Lattice gas on a chain with the infinite-range repulsion 36/r², altered at short range

Each site of an infinite chain holds at most one classical particle, and every pair at distance r costs V(r) = 36/r², except that V(3) = 2. Bound the least energy per site, E₀, over all configurations of density θ = 1/2, 6/11, 4/7 or 7/11.

Bounds, including those on the terms of a sum, are rounded outwards (lower ones down, upper ones up) after allowing for numerical error, so even a round value can move by one in the last place. Gaps come from the printed bounds.

Number the particles along the chain. The distance from one to its k-th successor is an integer with mean k/θ. If a potential U is convex, Jensen's inequality says that it costs least when that distance takes only the two nearest integers. Summing over k gives Hubbard's lower bound.

Here V = 36, 9, 2, 9/4, 36/25, 1, … is not convex, as its second difference is −53/50 at r = 4. The greatest convex U below V differs from it in U(4) = 5/3 and U(5) = 4/3.

Another bound treats distances below R exactly, by a linear program over the frequencies of R-site windows. The positive tail can be dropped, or kept as a convex potential by extending it linearly inwards. For R = 4 the extension is 117/25, 3.87 and 153/50 at r = 1, 2 and 3, which leaves 783/25, 5.13 and −53/50 for the windows. Hubbard's bound on the convex part is then added to theirs.

At θ = 1/2, k = 1 costs at least U(2) = 9 per particle. Each further step in k adds 2 to the distances, and all those terms add at least 5.2210. The sum, times θ, gives E₀ ≥ 7.1105. The most even pattern, 10 repeated, has E ≤ 7.4023. No period of up to 18 sites does better. So Hubbard's bound leaves a gap of 3.9% of that energy. The table gives the lower bounds from windows, with their gaps.

R | tail dropped | tail kept
4 | 4.5000 (39%) | 7.4022 (0.0014%)
6 | 5.6249 (24%) | 7.4022 (0.0014%)
8 | 6.1249 (17%) | 7.4022 (0.0014%)
10 | 6.4062 (13%) | 7.4022 (0.0014%)

So 7.4022 ≤ E₀ ≤ 7.4023, which meet to within rounding.

At θ = 6/11, k = 1 to 6 cost at least (U(1) + 5U(2))/6 = 13.5, (U(3) + 2U(4))/3 ≥ 1.7777, (U(5) + U(6))/2 ≥ 1.1666, (2U(7) + U(8))/3 ≥ 0.6772, (5U(9) + U(10))/6 ≥ 0.4303 and U(11) ≥ 0.2975 per particle. Each further 6 in k adds 11 to the distances, and all those terms add at least 1.6466. The sum, times θ, gives E₀ ≥ 10.634. The most even pattern, 11010101010 repeated, has E ≤ 10.876. No period of up to 18 sites does better. So Hubbard's bound leaves a gap of 2.2%.

R | tail dropped | tail kept
4 | 7.727 (29%) | 10.875 (0.0092%)
6 | 8.880 (18%) | 10.875 (0.0092%)
8 | 9.430 (13%) | 10.875 (0.0092%)
10 | 9.731 (11%) | 10.875 (0.0092%)

So 10.875 ≤ E₀ ≤ 10.876, which meet to within rounding.

At θ = 4/7, k = 1 to 4 cost at least (U(1) + 3U(2))/4 = 15.75, (U(3) + U(4))/2 ≥ 1.833, (3U(5) + U(6))/4 = 1.25 and U(7) ≥ 0.734 per particle. Each further 4 in k adds 7 to the distances, and all those terms add at least 2.609. The sum, times θ, gives E₀ ≥ 12.672. The most even pattern, 1101010 repeated, has E ≤ 12.886. No period of up to 18 sites does better. So Hubbard's bound leaves a gap of 1.7%.

R | tail dropped | tail kept
4 | 9.571 (26%) | 12.885 (0.0078%)
6 | 10.741 (17%) | 12.885 (0.0078%)
8 | 11.319 (12%) | 12.885 (0.0078%)
10 | 11.631 (9.7%) | 12.885 (0.0078%)

So 12.885 ≤ E₀ ≤ 12.886, which meet to within rounding.

At θ = 7/11, k = 1 to 7 cost at least (3U(1) + 4U(2))/7 ≥ 20.57142, (6U(3) + U(4))/7 ≥ 1.95238, (2U(4) + 5U(5))/7 ≥ 1.42857, (5U(6) + 2U(7))/7 ≥ 0.92419, (U(7) + 6U(8))/7 ≥ 0.58709, (4U(9) + 3U(10))/7 ≥ 0.40825 and U(11) ≥ 0.29752 per particle. Each further 7 in k adds 11 to the distances, and all those terms add at least 1.94354. The sum, times θ, gives E₀ ≥ 17.890. The most even pattern, 11011011010 repeated, has E ≤ 18.098. No period of up to 18 sites does better. So Hubbard's bound leaves a gap of 1.1%.

R | tail dropped | tail kept
4 | 14.181 (22%) | 18.097 (0.0055%)
6 | 15.392 (15%) | 18.097 (0.0055%)
8 | 16.104 (11%) | 18.097 (0.0055%)
10 | 16.573 (8.4%) | 18.097 (0.0055%)

So 18.097 ≤ E₀ ≤ 18.098, which meet to within rounding.

The linear programs took 0.6 s.